Making a bootstrap see the offset charge of three capacitively coupled Josephson junctions

Superconducting islands 1, 2 and 3 and the ground, 0, are joined by the junctions 1–2 (area 0.5), 2–3 (area 0.5) and 3–0 (area 2). A junction of the default area, 1, has capacitance C and Josephson energy 0.5, in units of e²/2C. A further capacitance C joins 1–0. H = 4(n − g)ᵀc⁻¹(n − g) + V, where c is the capacitance matrix in units of C, nⱼ = −i ∂/∂φⱼ counts Cooper pairs, with no cut-off, the offset charges are g = (0.3, 0.25, 0), and
  V = −cos φ₃ − 0.25 cos(φ₁ − φ₂) − 0.25 cos(φ₂ − φ₃).
Bound the ground energy E₀.

Bounds, including those on the charging energy, ε and the shift, are rounded outwards (lower ones down, upper ones up). Gaps and percentages come from the printed numbers.

Here c = [1.5, −0.5, 0; −0.5, 1, −0.5; 0, −0.5, 2.5], so the charging energy at g = 0 is (36n₁² + 40n₁n₂ + 8n₁n₃ + 60n₂² + 24n₂n₃ + 20n₃²)/11. With the offsets it is (3600n₁² + 4000n₁n₂ + 800n₁n₃ + 6000n₂² + 2400n₂n₃ + 2000n₃² − 3160n₁ − 4200n₂ − 840n₃ + 999)/1100. With uⱼ = exp(iφⱼ), n − g has the same commutators as n, so squares alone can't prove more than the ground energy at g = 0. But charges are integers, which makes each of these products P nonnegative:
  n₁(n₁ − 1), n₂(n₂ − 1), n₃(n₃ − 1), (n₁ + n₂)(n₁ + n₂ − 1), (n₁ + n₃)(n₁ + n₃ − 1), (n₂ + n₃)(n₂ + n₃ − 1), (n₁ − n₃)(n₁ − n₃ − 1), (n₁ − n₂)(n₁ − n₂ − 1), (n₂ − n₃)(n₂ − n₃ − 1), (n₁ + n₂ + n₃)(n₁ + n₂ + n₃ − 1)

Subtracting
  0.6n₁(n₁ − 1) + 1.2n₂(n₂ − 1) + 1.9(n₁ + n₂)(n₁ + n₂ − 1) + 0.1(n₂ + n₃)(n₂ + n₃ − 1) + 0.1(n₁ + n₂ + n₃)(n₁ + n₂ + n₃ − 1)
leaves the charging energy (740n₁² − 400n₁n₂ + 580n₁n₃ + 2370n₂² + 1960n₂n₃ + 1780n₃² − 300n₁ − 570n₂ − 620n₃ + 999)/1100, which is at least 0.8308 for all real n. Its offset can only raise the energy, so E₀ ≥ 0.8308 + min ε, where ε is the local energy of any exp F under (74n₁² − 40n₁n₂ + 58n₁n₃ + 237n₂² + 196n₂n₃ + 178n₃²)/110 + V. Take
  F = 0.39 cos φ₃ + 0.08 cos(φ₁ − φ₂) + 0.11 cos(φ₂ − φ₃)
  ∂₁F = −0.08 sin(φ₁ − φ₂)
  ∂₂F = 0.08 sin(φ₁ − φ₂) − 0.11 sin(φ₂ − φ₃)
  ∂₃F = −0.39 sin φ₃ + 0.11 sin(φ₂ − φ₃)
  ε = (−319701 − 68640 cos φ₂ − 811600 cos φ₃ − 33088 cos(φ₁ − φ₃) + 11600 cos(φ₁ − φ₂) − 68200 cos(φ₂ − φ₃) + 270738 cos 2φ₃ − 43056 cos(φ₁ − φ₂ + φ₃) + 43056 cos(φ₁ − φ₂ − φ₃) + 68640 cos(φ₂ − 2φ₃) + 22464 cos(2φ₁ − 2φ₂) + 33088 cos(φ₁ − 2φ₂ + φ₃) + 26499 cos(2φ₂ − 2φ₃))/2200000
A sum of squares proves ε ≥ −0.49, so E₀ ≥ 0.3408. On the charge states (0, 0, −1), (0, 0, 0), (0, 0, 1), (0, 0, 2), (0, 1, −1), (0, 1, 0),
  H = [3.49, −0.5, 0, 0, 0, 0; −0.5, 999/1100, −0.5, 0, −0.125, 0; 0, −0.5, 2159/1100, −0.5, 0, −0.125; 0, 0, −0.5, 7319/1100, 0, 0; 0, −0.125, 0, 0, 3239/1100, −0.5; 0, 0, −0.125, 0, −0.5, 2799/1100],
and the vector (0.17, 1, 0.39, 0.03, 0.06, 0.04) gives E₀ ≤ 0.620.

Level L imposes ⟨O†O⟩ ≥ 0 on products of up to L of V's exponentials, or up to L − 1 and one charge, and ⟨O†PO⟩ ≥ 0 on products of up to L − 1. The duals are checked exactly. The gap is the distance to the best upper bound, relative to the shift E₀(g) − E₀(0) ≈ 0.868.

L | free moments | lower bound without P | with P | gap | seconds
1 | 30 | −0.39 | 0.40 | 0.24 | 0.05
2 | 238 | −0.2657 | 0.5979 | 0.014 | 2

A trial state with all |nⱼ| ≤ 9 gives E₀ ≤ 0.610. At g = 0, the last bound without P and a similar trial state put E₀(0) in [−0.2657, −0.2585], so the shift lies in [0.8564, 0.8757]. At level 2 the heaviest term with P is about 1.6 O†PO, with P = n₂(n₂ − 1) and O ≈ 1 + 0.1u₃⁻¹, rounded to tenths and without any smaller terms.

kept at level 2 (selected cases) | lower bound | part of the full gain
no P | −0.2657 | 0%
only ⟨P⟩ ≥ 0 | 0.5524 | 94.7%
only single islands' P | 0.4750 | 85.8%
only P = n₁(n₁ − 1) | −0.0265 | 27.7%
only P = n₂(n₂ − 1) | −0.0181 | 28.7%
only P = n₃(n₃ − 1) | −0.2657 | 0%
only P = (n₁ + n₂)(n₁ + n₂ − 1) | 0.2723 | 62.3%
only P = (n₁ + n₃)(n₁ + n₃ − 1) | −0.2083 | 6.6%
only P = (n₂ + n₃)(n₂ + n₃ − 1) | −0.2118 | 6.2%
only P = (n₁ + n₂ + n₃)(n₁ + n₂ + n₃ − 1) | −0.1481 | 13.6%
everything | 0.5979 | 100%

The last optimum without P has ⟨n⟩ = g, and its least ⟨P⟩ is ⟨(n₁ + n₂)(n₁ + n₂ − 1)⟩ = −0.25, which no integer charge allows.

As the first offset varies, with the products P shifted to follow it:

g₁ | E₀, from level 2 and a trial state
0 | [0.051, 0.063]
0.2 | [0.351, 0.364]
0.4 | [0.6994, 0.7079]
0.6 | [0.2260, 0.2353]
0.8 | [0.009, 0.021]